Ising model on the spinel cation lattice, with J₁, J₂ and J₅

The infinite spinel cation lattice has sites (1,1,−3), (3,−1,−1) of type A and (0,0,0), (2,2,0), (2,0,2), (0,2,2) of type B, repeated with periods (4,4,0), (4,0,4) and (0,4,4), with metric R² = x² + y² + z². Each site has a spin σ = ±1, and H = Σ J σᵢσⱼ, counting each pair once, with couplings labelled by symmetry class.

class | R² | example | pairs per site
1 | 8 | (0,0,0) to (2,2,0), B–B | 2
2 | 11 | (−3,1,1) to (0,0,0), A–B | 4
5 | 27 | (5,1,1) to (0,0,0), A–B | 4

Bound the ground-state energy per site, E₀, for (J₁, J₂, J₅) = (3, 1, 1) and (4, −2, −1).

With spatial averages C = ⟨σᵢσⱼ⟩, the energy per site is E = 2J₁C₁ + 4J₂C₂ + 4J₅C₅. An inequality that holds in every state of a small cluster can be averaged over all the cluster's symmetry images. That makes it a linear constraint on these moments in any configuration, periodic or not. Below, a, b, c, … are the values on a cluster's sites, in order, and brackets give the classes of their pairs. Each step adds a constraint that the last optimum violates, and minimizes E again. The steps were picked from a wider search, with the final certificate known.

For (3, 1, 1), E = 6C₁ + 4C₂ + 4C₅. Term by term, E ≥ −14 at the moments (C₁, C₂, C₅) = (−1, −1, −1).
On the triangle a (0,0,0), b (5,1,1), c (0,2,2) [ac in class 1; ab, bc in 5], ⟨(a+b+c)²⟩ = 3 + 2C₁ + 4C₅ ≥ 1, as the sum is odd, so L₁ = 1 + C₁ + 2C₅ ≥ 0. It was −2 at the last optimum; now linear programming gives E ≥ −10 at (−1, −1, 0).
On the triangle a (0,0,0), b (−3,1,1), c (0,2,2) [ac in 1; ab, bc in 2], (a+b+c)² ≥ 1 gives L₂ = 1 + C₁ + 2C₂ ≥ 0. It was −2; now E ≥ −6 at (−1, 0, 0).
On (0,0,0), (2,2,0), (2,0,2) [all pairs in class 1], (a+b+c)² ≥ 1 gives L₃ = 1 + 3C₁ ≥ 0. It was −2; now E ≥ −14/3 at (−1/3, −1/3, −1/3).
On a (0,0,0), b (2,2,0), c (−3,1,1), d (2,0,2), e (0,2,2) [ab, ad, ae, bd, be, de in 1; ac, ce in 2; bc, cd in 5], ⟨(a+b+c+d+e)²⟩ = 5 + 12C₁ + 4C₂ + 4C₅ ≥ 1, so L₄ = 1 + 3C₁ + C₂ + C₅ ≥ 0. It was −2/3; now E ≥ −4 at (0, −1/2, −1/2).
The certificate is E + 4 = (3/2)L₁ + (3/2)L₂ + L₄, in which no term is negative. From above, a search of periodic cells suggests σ = −1 only where x + y + z ≡ 0, 1, 7 mod 8 (6-site cell). Per cell 6 of 12, 18 of 24 and 18 of 24 pairs are antiparallel, which matches the optimum, so E₀ = −4.
Relative to the ordering energy (a uniformly random configuration’s energy minus this one’s), 4, the gap went 250%, 150%, 50%, 17%, 0, and dropping one constraint reopens it to 30% (L₁), 30% (L₂) or 17% (L₄). For general couplings the multipliers are (J₂ + 5J₅ − J₁)/2 on L₁, (5J₂ + J₅ − J₁)/2 on L₂ and J₁ − J₂ − J₅ on L₄. Varying J₂ alone, the proof holds for 2/5 ≤ J₂ ≤ 2. Above 2 the structure is beaten by σ = +1 on type A and σ = −1 on type B, with moments (1, −1, −1).

For (4, −2, −1), E = 8C₁ − 8C₂ − 4C₅. With L₁ to L₄, E ≥ −44/3 at (−1/3, 1, 1).
On the sites of L₂, (a−b+c)² ≥ 1 gives L₅ = 1 + C₁ − 2C₂ ≥ 0. It was −4/3; now E ≥ −28/3 at (−1/3, 1/3, 1).
On the sites of L₁, (a−b+c)² ≥ 1 gives L₆ = 1 + C₁ − 2C₅ ≥ 0. It was −4/3; now E ≥ −20/3 at (−1/3, 1/3, 1/3).
On the sites of L₄, ⟨(a+b−c+d+e)²⟩ = 5 + 12C₁ − 4C₂ − 4C₅ ≥ 1, so L₇ = 1 + 3C₁ − C₂ − C₅ ≥ 0. It was −2/3; now E ≥ −6 at (0, 1/2, 1/2).
The certificate is E + 6 = (7/2)L₅ + (3/2)L₆ + L₇. Take σ = −1 only where x + y + z ≡ 0 mod 8 (6-site cell). Per cell 6 of 12, 6 of 24 and 6 of 24 pairs are antiparallel, which matches the optimum, so E₀ = −6.
Relative to the ordering energy, 6, the gap went 144%, 56%, 11%, 0, and dropping one constraint reopens it to 47% (L₅), 20% (L₆) or 11% (L₇). As C₁ = −(1/4)L₅ − (1/4)L₆ + (1/2)L₇, any configuration within ε of E₀ has −(1/6)ε ≤ C₁ ≤ (1/2)ε.

The searches whose results were kept took under 0.01 s, with candidate clusters and inequalities already listed.